Certifying the spin gap of a C₁₂H₁₂ hydrocarbon with one square in the Hubbard model

The molecule is C₁₂H₁₂, with the SMILES C=CC=CC=CC(=C)C1=CC=C1. Its 12 carbons, numbered in that order, have one π orbital each, and the 12 bonds are 1–2–…–8, 9–10–11–12, 7–9 and 9–12. The Hamiltonian is H = −t Σ hᵢⱼ + U Σ nᵢ↑nᵢ↓, where hᵢⱼ = Σσ (c†ᵢσ cⱼσ + h.c.) hops along a bond. Here t = 1 and U = 1.5, so energies are in units of t.

For 12 π electrons in this finite lattice model, E(S) is the lowest energy with total spin S. Which spin lies lowest, and by how much?

Bounds are rounded outwards (lower ones down, upper ones up). Gaps and ratios come from the rounded numbers.

The Hückel levels are ±2.2649, ±1.8325, ±1.5096, ±1.0456, ±0.3739 and 0 (twice), so 12 free electrons leave an open shell, with two in the two orbitals at 0. That level is spanned by |8⟩ − |9⟩ + |11⟩ and |10⟩ − |12⟩, which share no atom. Atoms 1, 3, 5, 7, 10 and 12 form one sublattice, against six in the other, so Lieb's theorem gives S = 0, but not the size of the gap. The table has the first four of the seven possible spins.

S | multiplets | free electrons | E(S) ≤ (Lanczos vector)
0 | 226,512 | −14.05 | −10.439
1 | 382,239 | −14.05 | −10.368
2 | 196,625 | −13.31 | −9.849
3 | 44,044 | −11.21 | −8.268

The trial states suggest Δ = E(1) − E(0) ≈ 0.071, but a positive lower bound on Δ needs a lower bound on E(1) above −10.439. We minimize ⟨H⟩ over moments for which ⟨A†B⟩ is a positive semidefinite matrix, and verify the dual solution in interval arithmetic. The sector enters as ⟨A†Z⟩ = 0 for Z = Σnᵢ − 12 and the total Sᶻ − S and S⁺, which annihilate a multiplet's top state. Moments are averaged over particle–hole conjugation and the symmetry (10↔12). Rung 0 draws A and B from 1, cᵢσ, nᵢ, nᵢ↑nᵢ↓, cᵢ↑cᵢ↓ and the spins Sᵢ, and each later rung adds a family, all together with adjoints, spin-rotated images and i ↔ j.

rung | added | moments | seconds | E(0) ≥ | E(1) ≥ | Δ ≥ | Δ ≤
0 | – | 265 and 469 | 0.4 | −14.054 | −14.054 | −3.615 | 3.686
1 | nᵢ↓cᵢ↑ on the 12 atoms | 346 and 636 | 0.6 | −10.975 | −10.804 | −0.365 | 0.607
2 | Sᶻᵢcⱼ↑ + S⁻ᵢcⱼ↓ on the 12 bonds | 614 and 1206 | 2.2 | −10.632 | −10.553 | −0.114 | 0.264
3 | Sᶻᵢcₖ↑ + S⁻ᵢcₖ↓ on the 12 pairs i, k two bonds apart | 1074 and 2167 | 7.7 | −10.544 | −10.473 | −0.034 | 0.176
4 | nᵢcⱼ↑ on the 12 bonds | 1622 and 3321 | 24 | −10.535 | −10.459 | −0.020 | 0.167
5 | c†ᵢσ cⱼσ′ and cᵢσ cⱼσ′ on the 12 bonds | 1917 and 4000 | 40 | −10.530 | −10.453 | −0.014 | 0.162

No rung proves Δ > 0: the last leaves 0.085 between the bounds on E(1), which is 1.2 times the expected gap. The differences of each rung's two lower bounds, 0.171, 0.079, 0.071, 0.076 and 0.077 from rung 1 on, are only estimates. At rung 3, a rotation-invariant mixture with only ⟨S²⟩ ≥ 2 has 1074 moments and gives E(1) ≥ −10.543, a loss of 0.070. Keeping Sᶻ = 1 but dropping the condition on S⁺ gives −10.473, with no loss at these digits.

Some uncertified moments at rung 5, beside the symmetry-averaged trial states', are:

moment | S = 0, optimum | S = 0, trial | S = 1, optimum | S = 1, trial
⟨Sᶻ₁⟩ | 0.000 | 0.000 | 0.014 | −0.013
⟨Sᶻ₂⟩ | 0.000 | 0.000 | 0.001 | 0.004
⟨Sᶻ₃⟩ | 0.000 | 0.000 | 0.006 | −0.014
⟨Sᶻ₄⟩ | 0.000 | 0.000 | 0.010 | 0.008
⟨Sᶻ₅⟩ | 0.000 | 0.000 | −0.005 | −0.019
⟨Sᶻ₆⟩ | 0.000 | 0.000 | 0.025 | 0.019
⟨Sᶻ₇⟩ | 0.000 | 0.000 | −0.026 | −0.035
⟨Sᶻ₈⟩ | 0.000 | 0.000 | 0.203 | 0.207
⟨h₁₂⟩ | 1.616 | 1.647 | 1.602 | 1.646
⟨h₂₃⟩ | 0.970 | 0.940 | 0.983 | 0.941
⟨h₃₄⟩ | 1.447 | 1.477 | 1.427 | 1.476
⟨h₄₅⟩ | 1.024 | 0.992 | 1.039 | 0.993
⟨h₅₆⟩ | 1.462 | 1.501 | 1.443 | 1.499
⟨h₆₇⟩ | 0.897 | 0.853 | 0.903 | 0.855
⟨h₇₈⟩ | 1.333 | 1.385 | 1.296 | 1.342
⟨h₇₉⟩ | 0.961 | 0.939 | 0.990 | 0.983
electrons per orbital at −1.0456 | 1.949 | 1.946 | 1.949 | 1.948
electrons per orbital at −0.3739 | 1.859 | 1.889 | 1.825 | 1.889
electrons per orbital at 0.0000 | 1.000 | 1.000 | 1.000 | 1.000
electrons per orbital at 0.3739 | 0.141 | 0.111 | 0.175 | 0.111

For other values of U the first rungs give these lower bounds on Δ.

U | E(0) ≤ | E(1) ≤ | difference | rung 1 | rung 2 | rung 3
1 | −11.519 | −11.483 | 0.036 | −0.207 | −0.069 | −0.018
2 | −9.476 | −9.365 | 0.111 | −0.512 | −0.156 | −0.052
4 | −6.642 | −6.415 | 0.227 | −0.862 | −0.277 | −0.094
8 | −3.911 | −3.734 | 0.177 | −0.844 | −0.298 | −0.065
16 | −2.071 | −1.976 | 0.095 | −0.540 | −0.199 | −0.018